Classical Heisenberg spins on the rectangular lattice, with J₁, J₂, J₅, J₆ and J₇

The infinite rectangular lattice consists of the integer points (x, y), with metric R² = x² + 2y². Each site has a classical unit vector S in three dimensions, and H = Σ J Sᵢ·Sⱼ, counting each pair once, with couplings labelled by symmetry class.

class | R² | example | pairs per site
1 | 1 | (0,0) to (1,0) | 1
2 | 2 | (0,0) to (0,1) | 1
5 | 6 | (0,0) to (2,1) | 2
6 | 8 | (0,0) to (0,2) | 1
7 | 9 | (0,0) to (1,2) | 2

Bound the ground-state energy per site, E₀, for (J₁, J₂, J₅, J₆, J₇) = (4, 3, −1, 2, 1), (−4, 2, −1, 1, −1), (12, 4, 1, 1, −1) and (5, 2, 1, 1, 1).

Decimal bounds are rounded outwards (lower ones down, upper ones up). The field that saturates the spins is rounded up, and gaps come from the printed bounds.

The Luttinger–Tisza method relaxes |S| = 1 on every site to ⟨|S|²⟩ = 1 on average. The energy is then a quadratic form in Fourier modes, so E₀ ≥ min λ(k), where λ is Λ = ½ Σ J e^(ik·r), summed over the separations r. Here k·r = ux + vy.
Λ = J₁ cos u + J₂ cos v + 2J₅ cos 2u cos v + J₆ cos 2v + 2J₇ cos u cos 2v

Symmetric points of the zone give:
k₁ = (0°, 0°): J₁ + J₂ + 2J₅ + J₆ + 2J₇
k₂ = (180°, 0°): J₂ + 2J₅ + J₆ − J₁ − 2J₇
k₃ = (0°, 180°): J₁ − J₂ − 2J₅ + J₆ + 2J₇
k₄ = (180°, 180°): J₆ − J₁ − J₂ − 2J₅ − 2J₇

For (4, 3, −1, 2, 1), in terms of each class's mean C = ⟨Sᵢ·Sⱼ⟩, the energy per site is E = 4C₁ + 3C₂ − 2C₅ + 2C₆ + 2C₇ ≥ −13. A squared sum of the spins a, b, c, … of a cluster is never negative, and averaging it over the cluster's symmetry images constrains these means. Brackets give the classes of its pairs. Elaborate squares can do better than simple ones, but are listed only where they match the best bound from λ.
On the 5-site cluster a (−1,0), b (0,0), c (0,1), d (1,1), e (0,2) [ab, cd in class 1; bc, ce in 2; ac, bd, de in a further class 3, with R² = 3; ad in 5; be in 6; ae in 7], ⟨|2a + b + c − d + e|²⟩ = 8 + 2C₁ + 4C₂ − 4C₅ + 2C₆ + 4C₇, so L₁ = 4 + C₁ + 2C₂ − 2C₅ + C₆ + 2C₇ ≥ 0.
On the 4-site cluster a (−1,−1), b (0,0), c (1,0), d (0,1) [bc in 1; bd in 2; ab, cd in 3; ac in 5; ad in 7], ⟨|b + c + d − a|²⟩ = 4 + 2C₁ + 2C₂ − 2C₅ − 2C₇, so L₂ = 2 + C₁ + C₂ − C₅ − C₇ ≥ 0.
On (0,0), (0,1), (0,2) [ab, bc in 2; ac in 6], ⟨|a + 2b + c|²⟩ = 6 + 8C₂ + 2C₆, so L₃ = 3 + 4C₂ + C₆ ≥ 0.
On the rectangle a (0,0), b (1,0), c (0,2), d (1,2) [ab, cd in 1; ac, bd in 6; ad, bc in 7], ⟨|a + b + c + d|²⟩ = 4 + 4C₁ + 4C₆ + 4C₇, so L₄ = 1 + C₁ + C₆ + C₇ ≥ 0. So E + 15/2 = (3/4)L₁ + (1/2)L₂ + (1/4)L₃ + L₄ + (7/4)(1 + C₁) ≥ 0.
In floating point, λ = 9, −3, 7, −5 at the symmetric points. A numerical search suggests the line k = (q, 180°). Along it, with t = cos q, λ = 4t² + 6t − 3, which is least at t = −3/4, where it is −21/4. The least found is −21/4, at k = (138.6°, 180°). A grid of N steps along each reciprocal period misses at most B(2π/N)²/8, where B sums bounds on Λ's second derivatives in those phases. With B = 35, the grids N = 8, 64, 8192 (refined only where needed, in interval arithmetic) have the least λ = −5.2426, −5.2479, −21/4, and so prove E₀ ≥ −8.0, −5.291, −5.2501.
Coplanar spins at azimuth k·r on the site at r, with k = (138.6°, 180°), all at polar angle 90° (as whenever none is given), have C = (−0.75011107, −1, −0.12533323, 1, −0.75011107) and E ≤ −5.2499. So −5.2501 ≤ E₀ ≤ −5.2499. Relative to the size of the upper bound, the gaps were 148% (bonds), 43% (squares) and 0.0038% (Luttinger–Tisza, all from the grid and rounding). The lower bound used only ⟨|S|²⟩ = 1, so it holds for every mode. The uniform mode has eigenvalue 9, so at magnetization M, E ≥ −5.2501 + 14.2501M², and a field h ≥ 28.51, which adds −hM, saturates the spins.

For (−4, 2, −1, 1, −1), E = −4C₁ + 2C₂ − 2C₅ + C₆ − 2C₇ ≥ −11.
On the sites of L₄, ⟨|a − b + c − d|²⟩ = 4 − 4C₁ + 4C₆ − 4C₇, so L₅ = 1 − C₁ + C₆ − C₇ ≥ 0. So E + 9 = L₅ + 3(1 − C₁) + 2(1 + C₂) + 2(1 − C₅) + (1 − C₇) ≥ 0.
Here λ = −5, 7, −5, 7 at the symmetric points. A numerical search suggests the line k = (q, 180°). Along it, with t = cos q, λ = 4t² − 6t − 3, which is least at t = 3/4, where it is −21/4. The least found is −21/4, at k = (41.4°, 180°). With B = 30, the grids N = 8, 64, 8192 have the least λ = −5.2426, −5.2479, −21/4, and so prove E₀ ≥ −7.6, −5.285, −5.2501.
Coplanar spins with k = (41.4°, 180°) have C = (0.75011107, −1, −0.12533323, 1, 0.75011107) and E ≤ −5.2499. So −5.2501 ≤ E₀ ≤ −5.2499. The gaps were 110% (bonds), 71% (squares) and 0.0038% (Luttinger–Tisza, all from the grid and rounding).

For (12, 4, 1, 1, −1), E = 12C₁ + 4C₂ + 2C₅ + C₆ − 2C₇ ≥ −21.
On (0,0), (2,1), (0,2) [ab, bc in 5; ac in 6], L₆ = ⟨|a + b + c|²⟩ = 3 + 4C₅ + 2C₆ ≥ 0.
On the sites of L₃, L₇ = ⟨|a + b + c|²⟩ = 3 + 4C₂ + 2C₆ ≥ 0.
On the sites of L₄, ⟨|c + d − a − b|²⟩ = 4 + 4C₁ − 4C₆ − 4C₇, so L₈ = 1 + C₁ − C₆ − C₇ ≥ 0. So E + 33/2 = (1/2)L₆ + L₇ + 2L₈ + 10(1 + C₁) ≥ 0.
Here λ = 17, −3, 5, −15 at the symmetric points. A numerical search suggests the line k = (180°, q). Along it, with t = cos q, λ = 6t² + 6t − 15, which is least at t = −1/2, where it is −33/2. The least found is −33/2, at k = (180°, 120°).
Coplanar spins with k = (180°, 120°) have C = (−1, −1/2, −1/2, −1/2, 1/2) and E = −33/2. So E₀ = −33/2. The gaps were 27% (bonds) and 0 (squares).

For (5, 2, 1, 1, 1), E = 5C₁ + 2C₂ + 2C₅ + C₆ + 2C₇ ≥ −12. Better, E + 10 = L₄ + 4(1 + C₁) + 2(1 + C₂) + 2(1 + C₅) + (1 + C₇) ≥ 0.
Here λ = 12, −2, 4, −10 at the symmetric points. The least found is −10, at k₄.
Collinear spins with k = (180°, 180°) have C = (−1, −1, −1, 1, −1) and E = −10. So E₀ = −10. The gaps were 20% (bonds) and 0 (squares).